Ising complete graph of five spins with a staggered mode

With Pauli matrices X, Y, Z, and no cut-off on the quanta, whose energy is the unit,
H = h + a†a + gV(a + a†), g = 0.4,
h = 0.5(X₁ + X₂ + X₃ + X₄ + X₅) + 0.25(Z₁Z₂ + Z₁Z₃ + Z₁Z₄ + Z₁Z₅ + Z₂Z₃ + Z₂Z₄ + Z₂Z₅ + Z₃Z₄ + Z₃Z₅ + Z₄Z₅),
V = Z₁ − Z₂ − Z₃ − Z₄ − Z₅.
Enclose the lowest energy E.

Bounds are rounded outwards (lower ones down, upper ones up). Gaps come from the printed numbers.

h has the lowest level −2.680. With |A|² = A†A, dropping |a + gV|² leaves h − 0.16V² ≥ −4.228, where
V² = 5 − 2(Z₁Z₂ + Z₁Z₃ + Z₁Z₄ + Z₁Z₅ − Z₂Z₃ − Z₂Z₄ − Z₂Z₅ − Z₃Z₄ − Z₃Z₅ − Z₄Z₅).
The bound ignores the commutators
C = [h, V] = −i(Y₁ − Y₂ − Y₃ − Y₄ − Y₅),
D = [V, C] = −2(X₁ + X₂ + X₃ + X₄ + X₅),
C†C = 5 − 2(Y₁Y₂ + Y₁Y₃ + Y₁Y₄ + Y₁Y₅ − Y₂Y₃ − Y₂Y₄ − Y₂Y₅ − Y₃Y₄ − Y₃Y₅ − Y₄Y₅).

Eigenstates have ⟨[H, Va]⟩ = ⟨(C − V)a − gV²⟩ = 0. Adding cg times this and its adjoint turns the square into |a + g(1 − c)V − gcC|², and leaves h − g²[(1 + c²)V² − c(1 − c)D + c²C†C]. Its lowest level, a lower bound on E for any c, is at least −4.203 at c = 0.03, −4.192 at 0.05, −4.179 at 0.1, −4.191 at 0.15 and −4.229 at 0.2 (near the best of eleven values tried, 10 ms in all). For c = 0.1 the operator is
h − 0.1616V² + 0.0144D − 0.0016C†C = −0.816 + 0.4712(X₁ + X₂ + X₃ + X₄ + X₅) + 0.0032(Y₁Y₂ + Y₁Y₃ + Y₁Y₄ + Y₁Y₅ − Y₂Y₃ − Y₂Y₄ − Y₂Y₅ − Y₃Y₄ − Y₃Y₅ − Y₄Y₅) + 0.5732(Z₁Z₂ + Z₁Z₃ + Z₁Z₄ + Z₁Z₅) − 0.0732(Z₂Z₃ + Z₂Z₄ + Z₂Z₅ + Z₃Z₄ + Z₃Z₅ + Z₄Z₅).

The adiabatic bound works with the coordinate q = (a + a†)/2 instead. The zero-point energy of an oscillator of frequency κ gives a†a ≥ (1 − κ²)q² − (1 − κ)/2, and what is left can be minimized at each q. The lowest level of h + 0.8qV is concave in q, so it lies above its chords, and its slope is at most 4 in size. At q = 0, ±0.4, …, ±2.4 it is at least −2.681, −3.086, −3.984, −5.162, −6.518, −7.974, −9.482. With κ = 0.05 the worst piece is −0.694 − 3.64q + 0.9975q² − 0.475, at q ≈ 1.825, so E ≥ −4.490. A finer and wider grid gives −4.481 at κ = 0.05, and a coherent state at q = 1.8 gives E ≤ −3.996.

Ritz gives −3.048 with 1 quantum, −3.309 with 2, −3.713 with 4, −4.016 with 8 and −4.0447453 with 16. From below, E ≥ x if every 32×32 pivot Fₙ = h + n − x − (n + 1)g²VFₙ₊₁⁻¹V is positive, where a completed square shows Fₙ ≥ n/2 for large n. With that and Ritz at 29 quanta, E is in [−4.0447481, −4.0447480] (80 ms). Relative to the shift from h's level (≈ 1.36) the gaps are 13% (square), 9.9% (commutator) and 32% (adiabatic).

uncertified means | h | V² | D | C†C
lowest level at c = 0 | −1.32 | 18.18 | 5.98 | 2.55
at c = 0.1 | −1.17 | 19.07 | 5.54 | 2.81
Ritz state, with ⟨a†a⟩ ≈ 3.2 | −0.79 | 20.75 | 4.29 | 5.15

As g varies, with the lower bounds on the left:
g | square | commutator (c) | adiabatic (κ) | E | coherent state
0.1 | −2.728 | −2.716 (0.25) | −2.731 (0.9) | [−2.705, −2.704] | −2.680
0.2 | −2.888 | −2.842 (0.25) | −2.893 (0.65) | [−2.790, −2.789] | −2.680
0.3 | −3.261 | −3.178 (0.2) | −3.293 (0.25) | [−3.035, −3.034] | −2.856
0.4 | −4.228 | −4.179 (0.1) | −4.481 (0.05) | [−4.045, −4.044] | −3.996
0.6 | −8.745 | −8.734 (0.03) | −9.186 (0.05) | [−8.695, −8.694] | −8.687
0.8 | −15.629 | −15.624 (0.02) | −16.102 (0) | [−15.604, −15.603] | −15.601